A sum of squares for two coupled anharmonic coordinates

(a) A particle in two dimensions has H = −∇² + V with V = x⁴/4 + y⁴/2 − x²y/2 (ħ²/2m = 1). E₀ is its lowest energy. Enclose E₀ between a sum of squares and a Gaussian.
(b) As in (a), with V = x⁴/2 + y⁴/2 − x²y/2.
(c) As in (a), with V = 2x⁴ + y⁴/2 − x²y/2.

Bounds are rounded outwards (lower ones down, upper ones up). Gaps and percentages come from the rounded numbers as printed.

(a) For any real vector field W, H = ΣAᵢ†Aᵢ + U with Aᵢ = ∂ᵢ + Wᵢ and U = V + div W − |W|². So E₀ ≥ min U.

W = (x/2, y/2) has div W = 1 and |W|² = x²/4 + y²/4, so
  U = x⁴/4 + y⁴/2 − x²y/2 − x²/4 − y²/4 + 1
    = (1/4)(x² − y − 1/2)² + (1/2)(y² − 3/4)² + (1/4)(y − 1/2)² + 19/32
and E₀ ≥ 19/32 > 0.59.

W = (x/2, 3y/4 − 1/8) has div W = 5/4 and |W|² = x²/4 + 9y²/16 − 3y/16 + 1/64, so
  U = x⁴/4 + y⁴/2 − x²y/2 − x²/4 − 9y²/16 + 3y/16 + 79/64
    = (1/4)(x² − y²/4 − y/2 − 3/4)² + (31/64)(y² − 2y/31 − 25/31)² + (1/8)(xy − x)² + (15/248)(y − 5/12)² + 295/384
and E₀ ≥ 295/384 > 0.76.

W = (x/2, 4y/5 − 3x²/10) has div W = 13/10 and |W|² = 9x⁴/100 − 12x²y/25 + x²/4 + 16y²/25, so
  U = 4x⁴/25 + y⁴/2 − x²y/50 − x²/4 − 16y²/25 + 13/10
    = (4/25)(x² − y/16 − 25/32)² + (1/2)(y² − 13/20)² + (3/320)(y − 5/6)² + 2363/2400
and E₀ ≥ 2363/2400 > 0.98.

Upper bound. Let ψ² be Gaussian with variances (α, β) and mean (0, y₀), so that its kinetic energy is 1/(4α) + 1/(4β). Here ⟨V⟩ = 3α²/4 + y₀⁴/2 + 3y₀²β + 3β²/2 − y₀α/2. With α = 1/2, β = 1/2 and y₀ = 0, E₀ ≤ (1/2 + 1/2) + (3/16 + 3/8) = 25/16 < 1.57.

So 0.98 ≤ E₀ ≤ 1.57, a gap of 39% of the zero-point energy (1.51). Numerically (uncertified) E₀ ≈ 1.481. On the same scale the lower bounds 0.59, 0.76 and 0.98 miss it by 59%, 48% and 33%, and the upper by 5.9%.

(b) W = (2x/3, 2y/3) has div W = 4/3 and |W|² = 4x²/9 + 4y²/9, so
  U = x⁴/2 + y⁴/2 − x²y/2 − 4x²/9 − 4y²/9 + 4/3
    = (1/2)(x² − y/2 − 4/9)² + (1/2)(y² − 7/9)² + (5/24)(y − 8/15)² + 707/810
and E₀ ≥ 707/810 > 0.87.

W = (2x/3, 2y/3 − 1/6) has div W = 4/3 and |W|² = 4x²/9 + 4y²/9 − 2y/9 + 1/36, so
  U = x⁴/2 + y⁴/2 − x²y/2 − 4x²/9 − 4y²/9 + 2y/9 + 47/36
    = (1/2)(x² − y/2 − 4/9)² + (1/2)(y² − 11/18)² + y²/24 + 661/648
and E₀ ≥ 661/648 > 1.02.

W = (7x/10, 4y/5 − 3x²/10) has div W = 3/2 and |W|² = 9x⁴/100 − 12x²y/25 + 49x²/100 + 16y²/25, so
  U = 41x⁴/100 + y⁴/2 − x²y/50 − 49x²/100 − 16y²/25 + 3/2
    = (41/100)(x² − y/41 − 25/41)² + (1/2)(y² − 13/20)² + x²/100 + (2/205)(y − 5/8)² + 453/400
and E₀ ≥ 453/400 > 1.13.

Upper bound. Here ⟨V⟩ = 3α²/2 + y₀⁴/2 + 3y₀²β + 3β²/2 − y₀α/2. With α = 2/5, β = 2/5 and y₀ = 0, E₀ ≤ (5/8 + 5/8) + (6/25 + 6/25) = 173/100 = 1.73.

So 1.13 ≤ E₀ ≤ 1.73, a gap of 36% of the zero-point energy (1.67). Numerically (uncertified) E₀ ≈ 1.666. On the same scale the lower bounds 0.87, 1.02 and 1.13 miss it by 48%, 39% and 32%, and the upper by 3.8%.

(c) W = (x, y) has div W = 2 and |W|² = x² + y², so
  U = 2x⁴ + y⁴/2 − x²y/2 − x² − y² + 2
    = 2(x² − y²/16 − 5/16)² + (63/128)(y² − 23/21)² + (1/4)(xy − x)² + 17/14
and E₀ ≥ 17/14 > 1.21.

W = (x, 2y/3) has div W = 5/3 and |W|² = x² + 4y²/9, so
  U = 2x⁴ + y⁴/2 − x²y/2 − x² − 4y²/9 + 5/3
    = 2(x² − y²/16 − 5/16)² + (63/128)(y² − 43/81)² + (1/4)(xy − x)² + 1943/1458
and E₀ ≥ 1943/1458 > 1.33.

W = (4x/3, 2y/3 − 1/6) has div W = 2 and |W|² = 16x²/9 + 4y²/9 − 2y/9 + 1/36, so
  U = 2x⁴ + y⁴/2 − x²y/2 − 16x²/9 − 4y²/9 + 2y/9 + 71/36
    = 2(x² − y/8 − 67/144)² + (1/2)(y² − 43/90)² + x²/12 + (1/480)(y − 5/2)² + 5719/4050
and E₀ ≥ 5719/4050 > 1.41.

W = (6x/5, 4y/5 − x²/5) has div W = 2 and |W|² = x⁴/25 − 8x²y/25 + 36x²/25 + 16y²/25, so
  U = 49x⁴/25 + y⁴/2 − 9x²y/50 − 36x²/25 − 16y²/25 + 2
    = (49/25)(x² − 3y²/196 − y/49 − 75/196)² + (9791/19600)(y² − 12y/9791 − 6595/9791)² + (3/50)(xy − 5x/6)² + 11x²/600 + (8991/979100)(y − 190/111)² + 54/37
and E₀ ≥ 54/37 > 1.45.

Upper bound. Here ⟨V⟩ = 6α² + y₀⁴/2 + 3y₀²β + 3β²/2 − y₀α/2. With α = 1/4, β = 1/2 and y₀ = 0, E₀ ≤ (1 + 1/2) + (3/8 + 3/8) = 9/4 = 2.25.

So 1.45 ≤ E₀ ≤ 2.25, a gap of 37% of the zero-point energy (2.17). Numerically (uncertified) E₀ ≈ 2.172. On the same scale the lower bounds 1.21, 1.33, 1.41 and 1.45 miss it by 44%, 39%, 35% and 33%, and the upper by 3.6%.